Moment hierarchy for the transverse-field Ising ferromagnet on a six-coordinated tetragonal net, J = (−1, −0.2), h = 3.5

Spins 1/2 with Pauli matrices X, Y, Z sit on an infinite six-coordinated tetragonal net. Its 3D cell has four sites (A1 to A4), and A2(−1,1,0) is A2 shifted by (−1,1,0) cells. Each cell's twelve bonds form two symmetry classes:
class 1, J₁ = −1: A1–A2, A1–A2(−1,1,0), A1–A4(1,0,1), A1–A4(0,−1,1), A2–A3(1,0,0), A2–A3(0,−1,0), A3–A4, A3–A4(1,−1,0) (making separate nets)
class 2, J₂ = −0.2: A1–A2(0,1,0), A1–A4(0,0,1), A2–A3, A3–A4(0,−1,0) (making chains)
H = Σ J ZᵢZⱼ − h Σ Xᵢ counts each bond once, with h = 3.5. Bound the ground-state energy per site, e.

Bounds and proved ranges are rounded outwards (lower ends down, upper ends up). Gaps and percentages come from the printed numbers.

Let z₁, z₂ be the means of ⟨ZZ⟩ over each class and x that of ⟨X⟩ over the sites. Then e = −2z₁ − 0.2 z₂ − 3.5 x. A site's X term anticommutes with its half of its bonds, of norm 2.2. Their squares add, so e ≥ −√(3.5² + 2.2²) ≥ −4.1341.

Any state bounds e from above. These repeat a unit along the given cell vectors, perhaps with commuting or disjoint gates on top, so that interval arithmetic can evaluate them on the infinite lattice.
optimized unit | repeated by | e ≤
four unentangled spins | (1,0,0) (0,1,0) (0,0,1) | −3.5920
four spins with 12 commuting gates exp(−iθSᶻSᶻ), one a bond, in local axes | (1,0,0) (0,1,0) (0,0,1) | −3.6539
one 16-site cluster | (2,0,0) (1,2,0) (1,0,−1) | −3.6260
one 16-site cluster joined by four 4-site gates | (2,−1,0) (1,0,1) (0,2,0) | −3.6508

The matrix ⟨P†Q⟩ over any list of operators is positive semidefinite in every state. A ground state averaged over symmetries keeps its energy, so entries can be equated under translations and 8 point operations, and many vanish or coincide by spin symmetries and time reversal. Optimizing over the remaining entries, or moments, is a semidefinite program, whose dual certificate is verified in interval arithmetic. The list is centred on A1, with 1 included, and reach is the sum of an operator's sites' distances from the centre, in bonds. For example, with A1, A2, A2(0,1,0), A2(−1,1,0) as sites 0 to 3, the matrix's real part includes
P \ Q | Z₀ | Z₁ | Z₂ | Z₃ | iY₀
Z₀ | 1 | z₁ | z₂ | z₁ | x
Z₁ | z₁ | 1 | ⟨Z₁Z₂⟩ | ⟨Z₁Z₃⟩ | 0
Z₂ | z₂ | ⟨Z₁Z₂⟩ | 1 | ⟨Z₂Z₃⟩ | 0
Z₃ | z₁ | ⟨Z₁Z₃⟩ | ⟨Z₂Z₃⟩ | 1 | 0
iY₀ | x | 0 | 0 | 0 | 1

rung | operators added (how many) | moments | e ≥ | relative gap to −3.6539 | uncertified z₁, z₂, x | seconds
1 | X, Y, Z to reach 1 (21); H's own bond strings to reach 1 (6) | 46 | −3.7863 | 3.6% | 0.39, 0.28, 0.85 | <0.1
2 | X, Y, Z to reach 2 (87); H's own bond strings to reach 3 (36) | 474 | −3.7026 | 1.3% | 0.34, 0.25, 0.85 | 0.1
3 | other Pauli strings on bonds to reach 1 (48) | 964 | −3.6881 | 0.94% | 0.30, 0.22, 0.87 | 0.4
4 | X, Y, Z to reach 4 (507) | 3814 | −3.6710 | 0.47% | 0.29, 0.21, 0.87 | 27

Starting from rung 3's −3.6881, each group of operators is either dropped or extended by one shell, and the extensions' gains were used to choose rung 4:
operators | e ≥ if dropped | next reach (how many) | moments | e ≥ if extended
X, Y, Z | −3.7603 | 3 (237) | 2017 | −3.6746
H's own bond strings | −3.6881 | 5 (138) | 2073 | −3.6881
other Pauli strings on bonds | −3.7026 | not run | – | –
Dropping X, Y, Z costs most, 0.0722 or 211% of that rung's gap. Of the extensions that were run, that of X, Y, Z gains most, 0.0135 or 39% of that rung's gap.

Rung 4 raises the −4.1341 found by hand to −3.6710, with a separate certificate that isn't printed. So −3.6710 ≤ e ≤ −3.6539, which is 0.0619 to 0.0790 below the unentangled state's −3.5920. Quantum Monte Carlo on 1024 sites at temperature 1/10 gives an uncertified −3.6597 ± 0.0010. Minimizing and maximizing a mean under rung 3 and e ≤ −3.6539 bounds it too.
symmetry-averaged mean | rung 4, uncertified | best trial state | proved range
z₁ | 0.291 | 0.283 | 0.128 to 0.487
z₂ | 0.212 | 0.219 | −0.054 to 0.451
x | 0.870 | 0.870 | 0.741 to 0.969
ZZ on A1–A3 (2 steps) | 0.198 | not run | −0.081 to 0.454
ZZ on A1–A1(1,0,0) (2 steps) | 0.198 | not run | −0.078 to 0.452
ZZ on A1–A2(−1,0,0) (3 steps) | 0.194 | not run | −0.098 to 0.464
ZZ on A1–A2(1,1,0) (3 steps) | 0.198 | not run | not run
ZZ on A1–A1(0,0,1) (4 steps) | 0.193 | not run | not run

At other values of h, rung 3 and a state with commuting gates, its repeating unit and angles chosen afresh for each row, give these bounds, beside the rung's uncertified means:
h | e ≥ | e ≤ | relative gap | z₁ | z₂ | x | ZZ on A1–A3
0.5 | −2.2285 | −2.2284 | 0.0045% | 0.99 | 0.99 | 0.11 | 0.99
1.5 | −2.4621 | −2.4576 | 0.18% | 0.88 | 0.87 | 0.36 | 0.87
2.5 | −2.9440 | −2.9258 | 0.62% | 0.65 | 0.62 | 0.61 | 0.62
4.5 | −4.6223 | −4.6099 | 0.27% | 0.14 | 0.05 | 0.96 | 0.03
5.5 | −5.5963 | −5.5908 | 0.098% | 0.10 | 0.03 | 0.98 | 0.01
7.5 | −7.5691 | −7.5672 | 0.025% | 0.07 | 0.02 | 0.99 | 0.005